Matching powers in a factorization for a sextic potential in two dimensions

(a) A particle in two dimensions has H = −∇² + V with V = 4r⁶ − 2r⁴ − 47r²/4 (ħ²/2m = 1). E₀ is its lowest energy with angular momentum ℓ = 1. Choose the factorization so as to cancel as much of V as possible. Does it give E₀ exactly?
(b) As in (a), with V = 4r⁶ − 12r⁴ − 3r².

Bounds are rounded outwards (lower ones down, upper ones up). Percentages come from the rounded numbers as printed.

(a) Writing ψ = re^(iθ)f(r) makes f a radial function in 4 dimensions, with ∇²f = f″ + 3f′/r and weight r³.

For real W(r), integrating ‖f′ + Wf‖² by parts gives H = A†A + U, with A = d/dr + W and U = V + div W − W², where div W = W′ + 3W/r (it is enough to treat f that vanish near r = 0). As A†A ≥ 0, E₀ ≥ inf U, and a number lies under U if the difference can be written with no negative term. Take W = ar³ + br, and cancel the coefficients in U of
  r⁶: 4 − a² = 0, take a = 2
  r⁴: −2ab − 2 = −4b − 2 = 0, so b = −1/2

With W = 2r³ − r/2,
  div W = 12r² − 2 and W² = 4r⁶ − 2r⁴ + r²/4
  U = −2
is constant. A annihilates χ = exp(−∫W), and χ = e^(r²/4 − r⁴/2) has finite energy. So E₀ = −2 exactly.

For comparison: take f = (1 + 8r²)φ with φ = e^(−2r²), so that f′/φ = 12r − 32r³. Averaging over the normalized φ², ⟨rⁿ⁺²⟩/⟨rⁿ⟩ = (n + 4)/8, so ⟨r²⟩ = 1/2, ⟨r⁴⟩ = 3/8, ⟨r⁶⟩ = 3/8, ⟨r⁸⟩ = 15/32 and ⟨r¹⁰⟩ = 45/64. Then
  norm = ⟨64r⁴ + 16r² + 1⟩ = 24 + 8 + 1 = 33
  kinetic = ⟨1024r⁶ − 768r⁴ + 144r²⟩ = 384 − 288 + 72 = 168
  potential = ⟨256r¹⁰ − 64r⁸ − 780r⁶ − 190r⁴ − 47r²/4⟩ = 180 − 30 − 585/2 − 285/4 − 47/8 = −1757/8
and E₀ ≤ (168 − 1757/8)/33 = −413/264 < −1.56. That is too high by 5.4% of the height above the bottom of the well (8.08).

(b) Take W = ar³ + br, and cancel the coefficients in U of
  r⁶: 4 − a² = 0, take a = 2
  r⁴: −2ab − 12 = −4b − 12 = 0, so b = −3

With W = 2r³ − 3r,
  div W = 12r² − 12 and W² = 4r⁶ − 12r⁴ + 9r²
  U = −12
is constant. A annihilates χ = exp(−∫W), and χ = e^(3r²/2 − r⁴/2) has finite energy. So E₀ = −12 exactly.

For comparison: take f = φ = r⁷ e^(−5r²/2), so that f′/φ = 7/r − 5r. Averaging over the normalized φ², ⟨rⁿ⁺²⟩/⟨rⁿ⟩ = (n + 18)/10, so ⟨1/r²⟩ = 5/8, ⟨r²⟩ = 9/5, ⟨r⁴⟩ = 18/5 and ⟨r⁶⟩ = 198/25. Then
  kinetic = ⟨25r² − 70 + 49/r²⟩ = 45 − 70 + 245/8 = 45/8
  potential = ⟨4r⁶ − 12r⁴ − 3r²⟩ = 792/25 − 216/5 − 27/5 = −423/25
and E₀ ≤ 45/8 − 423/25 = −2259/200 = −11.295. That is too high by 6.9% of the height above the bottom of the well (10.2).